The order of 2 forms of BHO, by two-sided energy bounds

A. HBO is linear, in the order H–B–O along z. It has B–H = 1.18 Å and B–O = 1.20 Å. Its state is the lowest ¹A₁ in C₂v, from 3σ² 4σ² 5σ² 1π⁴.
B. HOB is linear, in the order H–O–B along z. It has O–H = 0.96 Å and O–B = 1.28 Å. Its state is the lowest ¹A₁ in C₂v, from 3σ² 4σ² 1π⁴ 5σ².

At each geometry Ĥ is the Coulomb Hamiltonian of 10 electrons (4 more are frozen) in 9 orbitals: the highest occupied orbitals of restricted Hartree–Fock in cc-pVTZ, and the virtual combinations that complete the STO-3G space by largest overlap. Its rounded integrals define a finite-basis problem, not the continuum one. Bound the energy differences, in mEh, from k Lanczos steps on each Hartree–Fock (HF) determinant. Bounds are rounded outwards. Widths are taken from the printed bounds; other table entries, intermediate steps and diagnostics use unrounded values.

As exceptions, Ritz differences, bounds on differences and percentages based on them come from bounds that are already rounded. The percentage after “at least” is rounded down.

Count each spectrum from its own HF energy (−100.204 Eh for A), so that the first Lanczos element is a₁ = 0. Later diagonal elements are a_k, and off-diagonal ones b_k. β is the second level rounded down, proved by an untimed Cholesky factorization of the whole matrix with its lowest state lifted. Percentages are the largest uncertified weights of excitations.
form | HF energy | states | second level | β | largest part of b₁² | b₁ | a₂ | b₂
A | 0 | 1436 | 92% 1π → 2π | 289 | 31% 1π² → 2π² | 441.06 | 2295.23 | 1162.22
B | 69.41231 | 1436 | 87% 1π → 2π | 363 | 18% 4σ 1π → 2π 7σ | 386.93 | 2407.84 | 1169.65

The lowest Ritz value U is an upper bound, and Temple's U − σ²/(β − U) a lower one. Lehmann's, the best from the same moments, is the lowest level after adding the diagonal element that makes β an eigenvalue. Take k = 2. For A, U = 2295.23/2 − √(2295.23²/4 + 441.06²) ≈ −81.84, with the residual σ = 1162.22×81.84/√(441.06² + 81.84²) = 212.03, so Temple gives −81.84 − 212.03²/370.84 ≈ −203.1. Lehmann's extra element is 289 + 1162.22²/(2295.23 − 289 + 441.06²/289) = 793.1, which gives −179.3. For B, U = 2407.84/2 − √(2407.84²/4 + 386.93²) ≈ −60.65, with the residual σ = 1169.65×60.65/√(386.93² + 60.65²) = 181.13, so Temple gives −60.65 − 181.13²/423.65 ≈ −138.1. Lehmann's extra element is 363 + 1169.65²/(2407.84 − 363 + 386.93²/363) = 919.7, which gives −122.9.

To enclose the difference between B and A (uncertified, 92.45), start from that of the HF energies, add a bound on the first one's correlation energy, and subtract the opposite bound on the second's. The correlation energies shown use Lehmann's bound:
k | ms | correlation, A | correlation, B | Ritz difference (no bound) | Temple | Lehmann | width/difference
1 | 3 | [−673.2, 0] | [−412.5, 0] | 69.4 | [−343.1, 742.7] | [−343.1, 742.7] | 12
2 | 5 | [−179.3, −81.8] | [−122.9, −60.6] | 90.6 | [13.1, 212.0] | [28.3, 188.2] | 1.7
3 | 7 | [−122.9, −95.5] | [−92.6, −70.4] | 94.51 | [55.7, 135.7] | [72.3, 122.0] | 0.54
4 | 8 | [−109.3, −99.8] | [−85.3, −75.0] | 94.21 | [69.5, 110.6] | [83.9, 103.8] | 0.22
6 | 11 | [−103.7, −101.9] | [−80.9, −78.4] | 92.91 | [86.2, 96.9] | [90.4, 94.8] | 0.048
8 | 14 | [−102.90, −102.42] | [−79.84, −79.35] | 92.48 | [91.35, 93.77] | [91.99, 92.97] | 0.011
10 | 17 | [−102.68, −102.56] | [−79.608, −79.522] | 92.45 | [92.248, 92.711] | [92.364, 92.571] | 0.0022

Against the uncertified −102.60 and −79.56, the printed upper bounds at k = 4 are off by 2.8 and 4.56, which cancel to 1.76 in their difference. In the enclosure they add, along with Lehmann's 6.7 and 5.74, to 19.8 before its own rounding. The first row to prove that B lies above A is k = 2. Correlation within this space raises the difference by at least 33%.

form | largest weights (uncertified) | correlation, k = 10 | above A | kJ/mol | CCSD(T), kJ/mol
A | 93% RHF and 3.0% 1π² → 2π² | [−102.68, −102.56] | 0 | 0 | 0
B | 94% RHF and 2.2% 5σ² → 2π² | [−79.608, −79.522] | [92.364, 92.571] | [242.50, 243.05] | 201.2

No other symmetry of the same spin in this space falls below these bounds. The last column, uncertified, correlates the valence electrons in all of cc-pVTZ. It puts B 17% below the middle of its interval, an effect of the small space that the bounds do not cover.